Temple's bound by hand for the lowest Pᵉ level of charges −2, −1, +4 with masses 2, 1, 20

Particles 1, 2 and 3 have charges −2, −1, +4 and masses 2, 1, 20, and move in continuous space. With ħ = 1,
H = p₁²/4 + p₂²/2 + p₃²/40 − 8/r₁ − 4/r₂ + 2/r₁₂,
where r₁ and r₂ are measured from particle 3 and p₃ = −p₁ − p₂.
The Pᵉ sector has L = 1 and even parity. It has no s orbitals, so its continuum starts at E∞ = −14.54545454…, the 2p energy of the pair (1, 3), whose reduced mass is about 1.818. Enclose its lowest level E₁ with a single exponential, relative to the binding energy B = E∞ − E₁.

Bounds are rounded outwards (lower ones down, upper ones up). Gaps and the final percentages come from the printed numbers.

Removing the recoil. Particle 3's kinetic energy and a share of particle 1's attraction form a hydrogenic problem, with no s wave in this sector, so p₃²/40 − 0.727/r₁ ≥ −20 × 0.727²/8. That leaves an atom with a fixed centre:
H ≥ H′ = p₁²/4 + p₂²/2 − 7.273/r₁ − 4/r₂ + 2/r₁₂ − 1.321322…

The next level. Removing the positive term 2/r₁₂ lowers the first levels to −16.54545… (2p2p), −15.43434… (2p3p), −15.04545… (2p4p) and −14.86545… (2p5p). On 2p2p, 2p3p and 2p4p, r₁₂ has the matrix D ≈ [1.3044, −0.42960, −0.17795; −0.42960, 3.1495, −0.93304; −0.17795, −0.93304, 5.7639], and by Cauchy–Schwarz 1/r₁₂ is at least the operator that is D⁻¹ on them and 0 elsewhere (Bazley's projection). Adding 2D⁻¹ to their energies gives [−14.91788, 0.24882, 0.09053; 0.24882, −14.72929, 0.12181; 0.09053, 0.12181, −14.67595], with eigenvalues −15.0897, −14.7795 and −14.4539. 2p5p and the higher states stay put, so, rounding down, E₂ ≥ −14.866. With no level in between, (H − E₁)(H + 14.866) ≥ 0, which is Temple's E₁ ≥ ⟨H⟩ − σ²/(−14.866 − ⟨H⟩) for a state with ⟨H⟩ < −14.866 and variance σ².

An uncorrelated function. Take φ = A exp(−7.27r₁ − 0.8r₂), with wⱼ = xⱼ + iyⱼ, A = w₁z₂ − z₁w₂ and θᵢ the angle at particle i:
Hφ/φ ≈ −14.8705 − 0.003/r₁ − 2.32/r₂ + 2/r₁₂ − 0.2908 cos θ₃.
Here ⟨1/r₁⟩ = 3.635, ⟨1/r₂⟩ = 0.4, ⟨1/r₁₂⟩ ≈ 0.395402 and ⟨cos θ₃⟩ = 0, so ⟨H⟩ ≈ −14.8705 − 0.0109 − 0.9280 + 0.7908 = −15.0186, which rounds up to −15.018. Also ⟨1/r₁₂²⟩ ≈ 0.206532, ⟨1/r₁²⟩ ≈ 17.6176, ⟨1/(r₁r₁₂)⟩ ≈ 1.44273, ⟨1/r₂²⟩ = 16/75, ⟨1/(r₂r₁₂)⟩ ≈ 0.207600, ⟨cos² θ₃⟩ = 0.2 and ⟨cos θ₃/r₁₂⟩ ≈ 0.0136009. The covariances of 1/r₁, 1/r₂, 1/r₁₂ and cos θ₃ are
[4.4044, 0, 0.0054437, 0; 0, 0.053333, 0.049439, 0; 0.0054437, 0.049439, 0.050189, 0.013601; 0, 0, 0.013601, 0.20000].
Weighted by the coefficients in Hφ/φ, the diagonal gives 0.00004 + 0.28706 + 0.20076 + 0.01691 and the cross terms −0.47468, so σ² ≈ 0.03009. Subtracting 0.03009/0.152 gives −15.216 ≤ E₁ ≤ −15.018.

A correlated function. Take φ = A exp(−7.27r₁ − 0.8r₂ − 0.05r₁₂):
Hφ/φ ≈ −14.8724 − 0.003/r₁ − 2.32/r₂ + 2.15/r₁₂ − 0.18175 cos θ₁ − 0.04 cos θ₂ − 0.2908 cos θ₃.
Here ⟨1/r₁⟩ ≈ 3.6377, ⟨1/r₂⟩ ≈ 0.42468, ⟨1/r₁₂⟩ ≈ 0.41984, ⟨cos θ₁⟩ ≈ 0.10862, ⟨cos θ₂⟩ ≈ 0.98710 and ⟨cos θ₃⟩ ≈ 0.0067889, so ⟨H⟩ ≈ −14.8724 − 0.0109 − 0.9853 + 0.9027 − 0.0197 − 0.0395 − 0.0020 = −15.0271, which rounds up to −15.027. The covariances of 1/r₁, 1/r₂, 1/r₁₂, cos θ₁, cos θ₂ and cos θ₃ are
[4.4084, 3.8079e-4, 0.0060926, −0.077915, 0.015232, −0.0048697; 3.8079e-4, 0.059969, 0.055367, 0.015232, −0.0044392, −3.0531e-5; 0.0060926, 0.055367, 0.056499, −4.6570e-4, −0.0042320, 0.015232; −0.077915, 0.015232, −4.6570e-4, 0.19832, −0.0011642, −0.19479; 0.015232, −0.0044392, −0.0042320, −0.0011642, 8.6135e-4, −0.0012212; −0.0048697, −3.0531e-5, 0.015232, −0.19479, −0.0012212, 0.20011].
Weighted by the coefficients in Hφ/φ, the diagonal gives 0.00004 + 0.32278 + 0.26117 + 0.00655 + 0.000001 + 0.01692 and the cross terms −0.57911, so σ² ≈ 0.02835. Subtracting 0.02835/0.161 gives −15.204 ≤ E₁ ≤ −15.027.

For scale, a separate calculation with 91 Hylleraas terms gives −15.0412 ≤ E₁ ≤ −15.0400, whose upper end gives B ≈ 0.495. These are several choices of exp(−αr₁ − βr₂ + γr₁₂), some tuned on a coarse grid:
choice | α, β, γ | E₁ ≤ | σ² | E₁ ≥ | gap/B
hydrogenic | 80/11, 1.9047…, 0 | −14.651 | 0.866 | none, as ⟨H⟩ > −14.866 | –
tuned for ⟨H⟩ at γ = 0 | 7.27, 1, 0 | −15.037 | 0.0346 | −15.240 | 0.41
tuned for Temple at γ = 0 | 7.27, 0.8, 0 | −15.018 | 0.03009 | −15.216 | 0.40
tuned for ⟨H⟩ | 7.27, 1, 0 | −15.037 | 0.0346 | −15.240 | 0.41
tuned for Temple | 7.27, 0.8, −0.05 | −15.027 | 0.02835 | −15.204 | 0.36
exact cusps | 80/11, 1.9047…, 2/3 | −14.867577 | 1.7916 | −1151 | 2300

One more term, ψ = (1 + t f) A exp(−7.27r₁ − 0.8r₂ − 0.05r₁₂), with t chosen for the lower bound:
f | t | E₁ ≤ | σ² | E₁ ≥ | gap/B
r₁₂ | 0.023 | −15.023 | 0.02668 | −15.193 | 0.34
r₂² | 0.02 | −15.007 | 0.0259 | −15.191 | 0.37
(r₁₂ − r₂) | 0.02 | −15.027 | 0.0270 | −15.195 | 0.34
The table leaves out f = r₁₂², r₁r₂ cos θ₃, (r₁ − r₂)², r₁r₂, r₁ and r₂, each of which removes under 3% of the lower bound's error. For f = r₂², in Lehmann's form, E₁ ≥ −14.866 + ‖(H + 14.866)ψ‖²/⟨ψ|H + 14.866|ψ⟩ ≈ −14.866 − (0.05431 + 0.6288t + 4.617t²)/(0.1611 + 2.536t − 0.6172t²), which at t = 0.02 is at least −15.191.

Measured from −15.0400, that function's upper bound is 6.7% of B higher and its lower bound 31% lower, against 300% without repulsion. Bazley's small matrix itself gives E₁ ≥ −15.090, which is 10% lower, and so beats every Temple bound from these one- and two-term functions.